The best shape of cluster for the periodic Anderson model on the tetrahelix at n = 5/3

Spin-½ electrons move on an infinite one-dimensional lattice. Each site i also has a second orbital, labelled i′. The bonds are of three types:
  α (first neighbours): j–(j+1), with t = 1
  β (second neighbours): j–(j+2), with t = 1
  γ (third neighbours): j–(j+3), with t = 0.5
Each site has six bonds.

  H = −Σ_bonds t T_ij + Σ_sites [U₂ d_i′ + ε′ n_i′ − v T_ii′],

with T_ij = Σ_σ (c†_iσ c_jσ + h.c.), n_i = n_i↑ + n_i↓ and d_i = n_i↑ n_i↓. Here U₂ = 4, ε′ = −2 and v = 1.5. There are n = 5/3 electrons per site, and e is the ground-state energy per site.

Which of these clusters of four sites gives the highest lower bound on e?
  (a) 0 1 2 5
  (b) 0 1 3 4
  (c) 0 1 2 4
  (d) 0 1 2 3

Bounds are rounded outwards (lower ones down, upper ones up). Gaps come from the printed numbers.

Averaging a ground state over the lattice's symmetries keeps its energy and gives equivalent terms equal means. So if a cluster operator h has the same total coefficient, for each type of term, as one cell of H − μ Σ (n_i + n_i′), then e − (5/3)μ = ⟨h⟩, which is at least the lowest level λ of h over all sectors of particle number and Sᶻ. Each bound has its own best μ, and a cluster's means refer to a mixture of the lowest states of h with the right density. A cell has one α bond, one β bond and one γ bond, so with the sites numbered as listed, equal weights are:
cluster | bonds | shape | weight of a bond (α, β, γ) | of a site
(a) | α 12 23, β 13, γ 34 | triangle, one dangling site | 1/2, 1, 1 | 1/4
(b) | α 12 34, β 23, γ 13 24 | two triangles | 1/2, 1, 1/2 | 1/4
(c) | α 12 23, β 13 34, γ 24 | two triangles | 1/2, 1/2, 1 | 1/4
(d) | α 12 23 34, β 13 24, γ 14 | complete graph | 1/3, 1/2, 1 | 1/4

Upper bounds come from trial states. Uncorrelated sites, filled at random so as to minimize just the on-site terms, have energy about −3.7091. A Hartree–Fock state in a doubled cell (local spins up to 0.34 per orbital, hardly any net spin) gives e ≤ −4.4915. Matrix-product states of bond dimension 16, 40 and 100 give e ≤ −4.4940, −4.5585 and −4.5825. A gap is the distance from a lower bound to −4.5825, relative to the energy −3.7091 + 4.5825 = 0.8734 gained over the uncorrelated sites.

Each bound is at its best μ. N lists the particle numbers in one optimal mixture, with uncertified probabilities.
cluster | equal weights | optimized weights | gap | N | seconds
(a) | −5.7242 | −5.4779 | 103% | 6 (0.33), 7 (0.67) | 19
(b) | −5.6209 | −5.4465 | 99% | 6 (0.33), 7 (0.67) | 6
(c) | −5.3552 | −5.3194 | 84% | 6 (0.33), 7 (0.67) | 23
(d) | −5.1785 | −5.1609 | 66% | 6 (0.33), 7 (0.67) | 6

Cluster (d) is best either way. Here a cluster with more bonds always gives the better optimized bound. Reweighting helps (a) most, by 0.2463.

The weights of (a), at μ = −1.05, round to
  h = −0.28 T_11′ − 0.16 T_22′ − 1.05 T_33′ − 0.01 T_44′ − 0.21 T_12 − 0.79 T_23 − T_13 − 0.5 T_34 + 0.83 d_1′ + 0.49 d_2′ + 2.64 d_3′ + 0.04 d_4′ − 0.2 n_1′ − 0.12 n_2′ − 0.61 n_3′ − 0.02 n_4′ + 0.19 n_1 + 0.06 n_2 + 0.78 n_3 + 0.02 n_4.
With 0, 1, 2, … electrons the lowest levels are about 0.00, −1.59, −3.03, −3.37, −3.58, −3.706, −3.729, −3.728, −3.721, −3.695, −3.54, −3.17, −2.67, −1.94, −1.02, 1.38, 4.20. The proved minimum gives e ≥ −3.7293 − 1.05 × 5/3 = −5.4793. A separate certificate, not shown, has less rounded coefficients, and its own minimum over all particle numbers gives −5.4779.

The weights of (c), at μ = −0.7, round to
  h = −0.23 T_11′ − 0.52 T_22′ − 0.52 T_33′ − 0.23 T_44′ − 0.49 T_12 − 0.51 T_23 − 0.5 T_13 − 0.5 T_34 − 0.5 T_24 + 0.75 d_1′ + 1.24 d_2′ + 1.25 d_3′ + 0.76 d_4′ − 0.22 n_1′ − 0.42 n_2′ − 0.43 n_3′ − 0.23 n_4′ + 0.13 n_1 + 0.21 n_2 + 0.22 n_3 + 0.14 n_4.
The levels are about 0.00, −1.31, −2.61, −3.19, −3.56, −3.89, −4.153, −4.153, −4.02, −3.70, −3.26, −2.67, −2.04, −0.91, 0.25, 1.50, 2.80. The proved minimum gives e ≥ −4.1535 − 0.7 × 5/3 ≥ −5.3202. A separate certificate with less rounded coefficients gives −5.3194.

For (d), at μ = −0.36, h is the sum over rows of the coefficient times the average of the operators.
operators | equal share | mean at equal shares (uncertified) | optimized coefficient, rounded
T_ii′, total −1.5:
  T_11′, T_44′ | 1/2 | 0.86 | −0.96
  T_22′, T_33′ | 1/2 | 1.16 | −0.54
T_ij on α bonds, total −1:
  T_12, T_34 | 2/3 | 0.63 | −0.72
  T_23 | 1/3 | 0.57 | −0.28
d_i′, total 4:
  d_1′, d_4′ | 1/2 | 0.05 | 2.47
  d_2′, d_3′ | 1/2 | 0.10 | 1.53
n_i′, total −1.64:
  n_1′, n_4′ | 1/2 | 0.93 | −1.01
  n_2′, n_3′ | 1/2 | 0.97 | −0.63
n_i, total 0.36:
  n_1, n_4 | 1/2 | 0.68 | 0.31
  n_2, n_3 | 1/2 | 0.75 | 0.05
The terms that leave no choice add −(T_13 + T_24)/2 − 0.5 T_14.
The levels are about 0.00, −1.34, −2.68, −3.32, −3.82, −4.23, −4.561, −4.561, −4.553, −4.28, −3.89, −3.31, −2.67, −1.80, −0.87, 0.25, 1.44. The proved minimum gives e ≥ −4.5614 − 0.36 × 5/3 = −5.1614. A separate certificate with less rounded coefficients gives −5.1609. Equal weights let ⟨T_22′⟩ exceed ⟨T_11′⟩ by 0.30, and the optimum brings both to about 1.01.

The gap 0.5784 of (d) splits among the terms of H by the difference of their uncertified means:
term | coefficient per site | mean in the bound | in the best trial state | part of the gap
T_ii′ | −1.5 | 1.0060 | 1.1998 | −0.291
T_ij on α bonds | −1 | 0.6470 | 0.5790 | 0.068
T_ij on β bonds | −1 | 0.9965 | 0.5821 | 0.414
T_ij on γ bonds | −0.5 | 0.8116 | 0.1963 | 0.308
d_i′ | 4 | 0.0778 | 0.0825 | 0.019
n_i′ | −2 | 0.9569 | 0.9268 | 0.060

Two shapes can share H, each adding its own λ. Pairing (d) with (c) gives −5.1608. No other pair was tried.

Result: −5.1608 ≤ e ≤ −4.5825, a gap of 66%. The lower bound comes from pairing (d) with (c), by a separate certificate that is not shown. The best mean-field energy found, −4.4915, is too high by 0.0910 to 0.6693.

With U₂ set to zero, the optimized bounds become (a) −5.9678, (b) −5.9401, (c) −5.8794 and (d) −5.7942, so the lead is unchanged.